Bounds from closed walks for the mass-imbalanced Hubbard model on the chain at n = 1

Spin-½ electrons move on an infinite one-dimensional lattice. The bonds are j–(j+1). Each site has two bonds.

  H = Σ_bonds [−t↑ T↑_ij − t↓ T↓_ij] + Σ_sites U d_i,

with T↑_ij = c†_i↑ c_j↑ + h.c., T↓_ij = c†_i↓ c_j↓ + h.c., n_i = n_i↑ + n_i↓ and d_i = n_i↑ n_i↓. Here t↑ = 1, t↓ = 0.6 and U = 2. There is n = 1 electron per site, with any magnetization, and e is the ground-state energy per site. What do closed walks prove about e and ⟨d⟩?

Bounds are rounded outwards (lower ones down, upper ones up), and quadrature weights so that they add up to 1. Gaps come from the printed bounds, as does the percentage after “at least”, which is rounded down.

The Langer–Mattis bound. The lattice is bipartite, so averaging over particle–hole conjugation makes every ⟨n_iσ⟩ = ½. Then b_iσ = (2n_i,−σ − 1)c_iσ has {b, b†} = 1 and ⟨{c, b†}⟩ = 0, so c and b obey Pauli's principle as two orbitals would. Since d = (c†b + b†c)/4 + n_σ/2, H is quadratic in them apart from U/4 per site, and a level ε of the spin-up hopping matrix gives the block [[ε, 0.3125], [0.3125, 0]] for spin up and 0.6 times that for spin down, with U shared in the ratio of the hoppings. Filling the negative levels gives
  e ≥ 0.5 − avg √(0.64ε² + 0.25),
where avg is the mean over that matrix's spectrum. The Fermi sea of the mean hopping in a staggered magnetic field ±Δ has ⟨d_i⟩ = ¼ − m_i², m_i being its staggered shift of ⟨n_i↑⟩. With |U|m² ≥ 2Δm − Δ²/|U|,
  e ≤ 0.5 + Δ²/2 − avg √(0.64ε² + Δ²).

The band is ε = −2 cos k. Let w count the walks of j steps to each site. Then Σw², averaged over the start, is M_2j = avg ε^2j.
  From the origin, by j:
    1: 1 on (−1), (1). Σw² = 2.
    2: 2 on (0); 1 on (−2), (2). Σw² = 6.
    3: 3 on (−1), (1); 1 on (−3), (3). Σw² = 20.
    4: 6 on (0); 4 on (−2), (2); 1 on (−4), (4). Σw² = 70.
    5: 10 on (−1), (1); 5 on (−3), (3); 1 on (−5), (5). Σw² = 252.
    6: 20 on (0); 15 on (−2), (2); 6 on (−4), (4); 1 on (−6), (6). Σw² = 924.
So M_2 = 2, M_4 = 6, M_6 = 20, M_8 = 70, M_10 = 252 and M_12 = 924.

In x = ε², the square root has negative even derivatives and positive odd ones. So Gauss's quadrature overestimates its mean, and Radau's, with an extra node at x = 0, underestimates it.
  One Gauss node, at M_2: e ≥ 0.5 − √(0.64 × 2 + 0.25) ≥ −0.7370.
  One Radau node, at M_4/M_2 = 3 with weight M_2²/M_4 = 2/3, and Δ = 0.6: 0.5 + 0.18 − (1/3) × 0.6 − (2/3)√(0.64 × 3 + 0.36) gives e ≤ −0.5266.
More nodes are zeros of the orthogonal polynomials P_(j+1) = εP_j − a_j P_(j−1), with a_j = 2, 1, 1, 1, 1, 1. Each sum is of weight × square root, and its bound is certified from unrounded values.
  Gauss, to M_6: x² − 4x + 2 = 0 at 0.58579 and 3.41421; 0.50000 × 0.79051 + 0.50000 × 1.56048 ≈ 1.17550, so e ≥ −0.6755.
  Radau, to M_8, Δ = 0.53: x² − 5x + 5 = 0 at 1.381966 and 3.618034; 0.200000 × 0.530000 + 0.400000 × 1.079518 + 0.400000 × 1.611348 ≈ 1.182346, so e ≤ −0.5418.
  Gauss, to M_10: x³ − 6x² + 9x − 2 = 0 at 0.26795, 2.00000 and 3.73205; 0.33334 × 0.64922 + 0.33333 × 1.23693 + 0.33333 × 1.62435 ≈ 1.17016, so e ≥ −0.6702.
  Radau, to M_12, Δ = 0.51: x³ − 7x² + 14x − 7 = 0 at 0.75302, 2.44504 and 3.80194; 0.14286 × 0.51000 + 0.28572 × 0.86141 + 0.28571 × 1.35090 + 0.28571 × 1.64114 ≈ 1.17384, so e ≤ −0.5437.
Walks of 16 steps give −0.6694 ≤ e ≤ −0.5441, and of 24 steps give −0.6693 ≤ e ≤ −0.5441, and of 32 steps give −0.6692 ≤ e ≤ −0.5441, in <0.1 s. By Radau's rule the lower formula is at most −0.6691.

Anderson's bound instead spreads one cell of H − μN over equivalent terms of an operator h on the sites 0 1 2 3 4 5, numbered from 1, and takes its lowest level over all particle numbers. The best weights, at μ = 1.08, round to
  h = −0.1(T↓_12 + T↓_56)/2 − 0.3(T↓_23 + T↓_45)/2 − 0.2 T↓_34 − 0.17(T↑_12 + T↑_56)/2 − 0.5(T↑_23 + T↑_45)/2 − 0.33 T↑_34 + 0.05(d_1 + d_6)/2 + 0.67(d_2 + d_5)/2 + 1.28(d_3 + d_4)/2 − 0.05(n_1 + n_6)/2 − 0.36(n_2 + n_5)/2 − 0.67(n_3 + n_4)/2.
With 0, 1, 2, … electrons the lowest levels are about 0.00, −0.77, −1.20, −1.49, −1.65, −1.701, −1.733, −1.727, −1.702, −1.57, −1.31, −0.90, −0.16. The proved minimum gives e ≥ −1.7330 + 1.08 = −0.6530.
Below, U varies, and the best bounds' gap is relative to |upper bound|.
U | Langer–Mattis | cluster | upper bound | gap
0.5 | −0.9078 | −0.9470 | −0.8913 | 1.9%
1 | −0.8151 | −0.8379 | −0.7677 | 6.2%
2 | −0.6692 | −0.6530 | −0.5441 | 20%
4 | −0.4777 | −0.4131 | −0.3072 | 34%
8 | −0.2893 | −0.2236 | −0.1582 | 41%
The cluster is better at U = 2, 4 and 8. At large U the two formulas tend to −2.56/|U| and −1.28/|U|.

At U = 2, a matrix-product state of bond dimension 100 improves the upper bound to −0.6101, so at least 52% of the gap between the two 32-step bounds lies on the upper side. Thus −0.6530 ≤ e ≤ −0.6101. The lower bound comes from the cluster, as worked above. Since e is concave in U with slope ⟨d⟩, the chord to U = 4 gives ⟨d⟩ ≥ (−0.4131 + 0.6101)/2 ≥ 0.098, and that to U = 0.5 gives ⟨d⟩ ≤ (−0.6101 + 0.9078)/1.5 ≤ 0.199. Uncertified, the lower formula's slope is 0.125, and the best trial state has 0.153.